Three protons and seven neutrons in the 0f7/2 shell with J = 0 and J = 7 pairing: bounds on the lowest I = 4, T = 2 level

Three protons and seven neutrons occupy one j = 7/2 orbit, a finite basis of 16 states, as in the simplest model of ⁵⁰V on a ⁴⁰Ca core. In MeV,
H = −n₀ − 0.5 n₇,
where n_J counts the pairs of angular momentum J = 0, …, 7 (isospin 1 for even J, 0 for odd). Bound E, the lowest of the five levels with total spin I = 4 and isospin T = 2.

Bounds are rounded outwards (lower ones down, upper ones up). Gaps and percentages come from the printed numbers.

⟨H⟩ depends only on the mean n_J ≥ 0, so minimizing it under any conditions that every state obeys bounds E from below. There are 10·9/2 = 45 pairs, so E ≥ 45·(−1) = −45. Written as a sum over pairs, T² fixes Y = n₀ + n₂ + n₄ + n₆ at T(T + 1)/2 + 3·10·8/8 = 33. Likewise I² fixes X = 2 n₁ + 6 n₂ + 12 n₃ + 20 n₄ + 30 n₅ + 42 n₆ + 56 n₇ at I(I + 1) + 10·8·j(j + 1) = 20 + 1260 = 1280. These sum rules give −24.53, at n₀ = 389/21, n₆ = 304/21 and n₇ = 12.

The square of the rank-k multipole operator (k = 2, …, 7) can't be negative. Recoupled into pairs, it is G_k = 10 + 2 Σ R_k(J) n_J ≥ 0, with R_k(J) = −8(−1)^J{7/2 7/2 J; 7/2 7/2 k} (a 6j symbol). The isovector one (k ≥ 1) is G′_k = 30 + 2 (Σ_(J even) − 3 Σ_(J odd)) R_k(J) n_J ≥ 0. The six holes form pairs too. In a channel of w = 2J + 1 (singlet) or 3(2J + 1) (triplet) states, reordering the operators counts h_J = n_J + w(1 − 2·10/16) ≥ 0 of them, so n₀ ≥ 3/4, n₁ ≥ 3/4, n₂ ≥ 15/4, n₃ ≥ 7/4, n₄ ≥ 27/4, n₅ ≥ 11/4, n₆ ≥ 39/4 and n₇ ≥ 15/4. The SO(5) quasi-spin Casimir gives n₀ = [(10 − v)(12 − v)/4 + t(t + 1) − 6]/8 at seniority v and reduced isospin t. State counting allows (v, t) = (2, 1), (4, 2) and (4, 1), with n₀ = 2, 3/2 and 1, so 1 ≤ n₀ ≤ 2.

Of these 23 inequalities the minimum violates 13. Each step imposes the violated one that raises the bound most. Only the closest runners-up are named, and bounds come from the unrounded minima.
1. Imposing n₀ ≤ 2 gives E ≥ −8.00, at n₀ = 2, n₂ = 6/7, n₄ = 211/7 and n₇ = 12. In its place, G₇ (which was −27) would give −12.78, G₅ (which was −30) would give −15.26 and G′₃ (which was −37) would give −16.44.
2. G′₁ = 30 − (126 n₀ − 354 n₁ + 102 n₂ − 234 n₃ + 46 n₄ − 18 n₅ − 42 n₆ + 294 n₇)/63 is −53.4 there. Imposing G′₁ ≥ 0 gives E ≥ −6.06, at n₀ = 2, n₁ ≈ 3.89, n₂ = 215/16, n₆ = 281/16 and n₇ ≈ 8.11. In its place, n₅ ≥ 11/4 would give −6.63, n₃ ≥ 7/4 would give −7.13 and n₁ ≥ 3/4 would give −7.63.
3. Imposing n₅ ≥ 11/4 gives E ≥ −5.35, at n₀ = 2, n₁ = 185/72, n₂ = 215/16, n₅ = 11/4, n₆ = 281/16 and n₇ = 481/72. In its place, n₃ ≥ 7/4 would give −5.90.
4. Imposing n₃ ≥ 7/4 gives E ≥ −5.18, at n₀ = 2, n₁ ≈ 1.14, n₂ = 215/16, n₃ = 7/4, n₅ = 11/4, n₆ = 281/16 and n₇ ≈ 6.36. In its place, n₄ ≥ 27/4 would give no gain.
5. Imposing n₄ ≥ 27/4 gains nothing, but moves the minimum to n₀ = 2, n₁ ≈ 1.14, n₂ = 149/16, n₃ = 7/4, n₄ = 27/4, n₅ = 11/4, n₆ = 239/16 and n₇ ≈ 6.36.
6. G₃ = 10 − (462 n₀ + 286 n₁ + 22 n₂ − 186 n₃ − 202 n₄ + 6 n₅ + 238 n₆ − 98 n₇)/231 is −1.8 there. Imposing G₃ ≥ 0 gains nothing, but moves the minimum to n₀ = 2, n₁ ≈ 1.14, n₂ ≈ 8.51, n₃ = 7/4, n₄ ≈ 8.07, n₅ = 11/4, n₆ ≈ 14.43 and n₇ ≈ 6.36.
7. G₇ = 10 − (12870 n₀ − 10010 n₁ + 6006 n₂ − 2730 n₃ + 910 n₄ − 210 n₅ + 30 n₆ − 2 n₇)/6435 is −0.54 there. Imposing G₇ ≥ 0 gains nothing, but moves the minimum to n₀ = 2, n₁ ≈ 1.144, n₂ ≈ 7.748, n₃ = 7/4, n₄ ≈ 9.310, n₅ = 11/4, n₆ ≈ 13.942 and n₇ ≈ 6.356.
Now all 23 hold, and n₄ ≥ 27/4 and G₃ are no longer tight. The linear program's multipliers give a certificate, in which no term after the first is negative in this sector. Using Σ n_J = 45,
H = −2237/432 + (2 − n₀) + (7/192) G′₁ + (7/27) h₅ + (5/54) h₃ + (59/216) (Y − 33) − (1/432) (X − 1280) ≥ −2237/432.
Leaving out one group at a time, the linear program falls to −6.03 without seniority, to −5.71 without the hole pairs and to −5.38 without the G′_k, and can spare the even-rank G_k or the odd-rank G_k.

Trial states in this sector bound E from above. One of greatest G₂, with n_J ≈ 1.41, 1.20, 6.85, 2.39, 10.07, 3.10, 14.66, 5.31, gives E ≤ −4.06. The best I = 4, T = 2 vector in 28 determinants (30 ms), with n_J ≈ 1.98, 0.98, 5.68, 2.63, 10.75, 3.26, 14.58, 5.13, gives E ≤ −4.54. The best vector's excess of 0.64 MeV over −5.18 comes from the certificate's terms (multiplier times value in the unrounded state), led by (7/192)·11.0 for G′₁ (63%), (7/27)·0.512 for h₅ (21%), (5/54)·0.885 for h₃ (13%) and 1·0.0153 for (2 − n₀) (2%). The other 1% is rounding.

For O of the form a†a†a† (T1) or a†a†a (T2), the three-body terms of O†O + OO† ≥ 0 cancel, which leaves 37 matrix conditions on the n_J, of size ≤ 8. Another minimum of the linear program violates nine, above all T2 at rank 9/2 and isospin 1/2. That one implies −66 n₀ + 144 n₁ − 16 n₂ + 109 n₃ − 24 n₄ + 79 n₅ + 21 n₆ − 70 n₇ ≥ 0, where step 7 has −59, and this cut alone gives −5.11. With all 37, a minimum (uncertified) has n_J ≈ 2.00, 1.40, 6.54, 1.99, 10.18, 2.75, 14.28, 5.86.
conditions | E ≥ | gap | time
sum rules | −24.53 | 2324% | <1 ms
linear program | −5.18 | 74% | 2 ms
+ T1 | −5.18 | 74% | 30 ms
+ T2 | −4.94 | 47% | 70 ms
Gaps to the upper bound are shares of the 0.86 MeV of binding below −3.68, the mean energy of all T = 2 states. So −4.94 ≤ E ≤ −4.54 MeV, with the lower bound from the T2 row, whose own certificate isn't printed.

Nearby spins have these numbers of levels, two lower bounds and upper bound.
I | levels | linear program | + T1, T2 | E ≤
1 | 3 | −4.89 | −4.64 | −3.80
2 | 4 | −5.15 | −4.90 | −4.29
3 | 5 | −4.91 | −4.67 | −4.18
4 | 5 | −5.18 | −4.94 | −4.54
5 | 6 | −4.96 | −4.72 | −4.28
6 | 4 | −5.23 | −5.00 | −4.62
7 | 4 | −5.02 | −4.79 | −4.44
8 | 3 | −4.80 | −4.58 | −4.18
The lowest T = 2 level lies at or below −4.62. Run on all 11 possible spins, listed or not, the linear program leaves I ≤ 8 for it, the least bound among the rest being −4.38 at I = 10. Adding T1 and T2 leaves I ≤ 7, the least bound among the rest being −4.58 at I = 8.